9 + 7 + 1 unequal charges on the sphere S² with the Gaussian core exp(−3r²)

17 classical particles lie on the unit sphere in ℝ³: 9 of kind A with charge q = 1, 7 of kind B with charge q = 6 and 1 of kind C with charge q = 10. A pair at chord distance r has the energy qq′ times exp(−3r²). Enclose the lowest total energy E₀.

Bounds are rounded outwards (lower ones down, upper ones up). Unless stated otherwise, gaps come from the printed bounds.

With t = x·y = 1 − r²/2, two unit charges have f(t) = exp(6t − 6). The zonal polynomials of S² are P₁ = t, P₂ = (3t² − 1)/2, P₃ = (5t³ − 3t)/2, P₄ = (35t⁴ − 30t² + 3)/8, … By the addition theorem, Σ_ij z_i z_j P_k(t_ij) ≥ 0 for any weights z.

First take z = q. Then any h = Σ c_k P_k ≤ f with c₁, c₂, … ≥ 0 gives E₀ ≥ [3721c₀ − 361h(1)]/2, as Σq = 61 and Σq² = 361. That is the Delsarte–Yudin problem for M = 3721/361 ≈ 10.307 equal particles. If their low multipoles vanished, a particle's partners would have Σ t^j = M⟨t^j⟩ − 1, with the uniform average ⟨t^j⟩, that is −1, 2.4358, −1, 1.0615, −1, … The best h of degree m touches f at the nodes t of their Gauss or Radau rule, with weights w, and proves 180.5 Σ w f. The table uses the unrounded t and w.
m | t (w) | f(t) | lower bound
1 | −0.107 (9.31) | 0.001301 | 2.1
2 | −1 (2.22), 0.173 (7.08) | 6.144×10⁻⁶, 0.006992 | 8.9
3 | −0.661 (4.18), 0.344 (5.13) | 4.688×10⁻⁵, 0.01955 | 18.1
4 | −1 (0.65), −0.533 (3.97), 0.375 (4.69) | 6.144×10⁻⁶, 0.0001015, 0.02359 | 20.04

A single h touches f at the same t for all pairs, whatever their charges. Instead give pairs of the kinds a and b their own h_ab = c_ab + Σ G_k[a, b] P_k ≤ f. If the matrices G_k are positive semidefinite, each multipole term T_k = ½ Σ_ij q_i q_j G_k[a_i, a_j] P_k(t_ij) is nonnegative, and E is a constant plus Σ_pairs qq′(f − h_ab) + Σ T_k. A certificate of degree 3, checked in interval arithmetic, is
h_AA = 0.03681 + 0.1645 P₁ + 0.1635 P₂ + 0.1496 P₃
h_AB = 0.03661 + 0.1047 P₁ + 0.0986 P₂ + 0.062 P₃
h_AC = 0.03125 + 0.0806 P₁ + 0.0727 P₂ + 0.0394 P₃
h_BB = 0.0273 + 0.0667 P₁ + 0.0596 P₂ + 0.0279 P₃
h_BC = 0.02212 + 0.0513 P₁ + 0.0439 P₂ + 0.0179 P₃
The lone C has no pair of its own, and G_k[C, C] = 0.0395, 0.0324, 0.0116. The G_k pass an exact positivity test, with determinants 8.5×10⁻¹¹, 1.1×10⁻⁹, 3.4×10⁻⁸. The constant is qq′c_ab for each pair, less ½q² Σ_k G_k[a, a] for each particle:
E₀ ≥ 36 × 0.03681 + 378 × 0.03661 + 90 × 0.03125 + 756 × 0.0273 + 420 × 0.02212 − 4.5 × 0.4776 − 126 × 0.1542 − 50 × 0.0835 = 22.15204.

Semidefinite programs give the best certificates. The middle columns are the dual optimum's nearest shell with at least 0.05 partners, as t (partners), and are uncertified.
degree | A around A | A around B | A around C | B around B | B around C | lower bound | seconds
1 | 0.043 (8) | −0.037 (9) | −0.078 (9) | −0.117 (6) | −0.159 (7) | 2.3 | 0.06
2 | 0.391 (6.87) | 0.273 (6.75) | 0.214 (5.21) | 0.158 (4.5) | 0.099 (5.86) | 10.0 | 0.1
3 | 0.649 (6.12) | 0.475 (4.14) | 0.384 (3.39) | 0.326 (3.44) | 0.245 (4.52) | 22.19 | 0.1
5 | 0.842 (3.98) | 0.505 (3.9) | 0.428 (1.34) | 0.364 (2.89) | 0.29 (4.63) | 27.87 | 0.2
7 | 0.866 (3.72) | 0.521 (2.7) | 0.42 (0.17) | 0.377 (3.07) | 0.3 (4.89) | 28.565 | 0.3
12 | 1 (0.36) | 0.514 (2.74) | −0.379 (4.09) | 0.381 (3.02) | 0.3 (4.97) | 28.659 | 0.5
20 | 1 (0.33) | 0.514 (2.74) | −0.382 (4.48) | 0.381 (3.02) | 0.3 (4.97) | 28.662 | 0.9

The best of 800 numerical descents (point group Cs) has its nearest pairs in these ranges (up to four in a row).
pairs | t (partners) | energy of all such pairs
A around A | 0.97 to 0.89 (1.56), 0.81 to 0.73 (2), 0.62 to 0.57 (1.78), 0.43 (0.89) | 7.6243
A around B | 0.58 to 0.5 (2.29), 0.44 (0.29), 0.32 (0.29), 0.22 to 0.17 (0.57) | 7.8183
A around C | −0.4 to −0.44 (3), −0.61 to −0.64 (4), −0.97 (2) | 0.0086
B around B | 0.43 to 0.35 (2.86), −0.32 (0.57), −0.55 (0.57), −0.62 to −0.67 (1.43) | 9.0276
B around C | 0.33 to 0.27 (5), −0.65 (2) | 4.6405
So 28.662 ≤ E₀ ≤ 29.120. Relative to the upper bound, the gap is 31% with a single h of degree 4, and with matrices 92% at degree 1, 66% at 2, 24% at 3, 4.3% at 5, 1.9% at 7, 1.6% at 12 and 1.6% at 20.

From unrounded values, the last gap comes from f − h on AB pairs (26%), f − h on BB pairs (19%), T₅ (8%), T₆ (7%) and other terms, each no larger (40% in all). In the degree-20 certificate, the top eigenvectors of G₁, G₂, …, times the charges, weight a C 4.91, 4.31, 3.17, 1.45, −0.41, −1.55, −2.06 times as much as an A, against the charge ratio 10.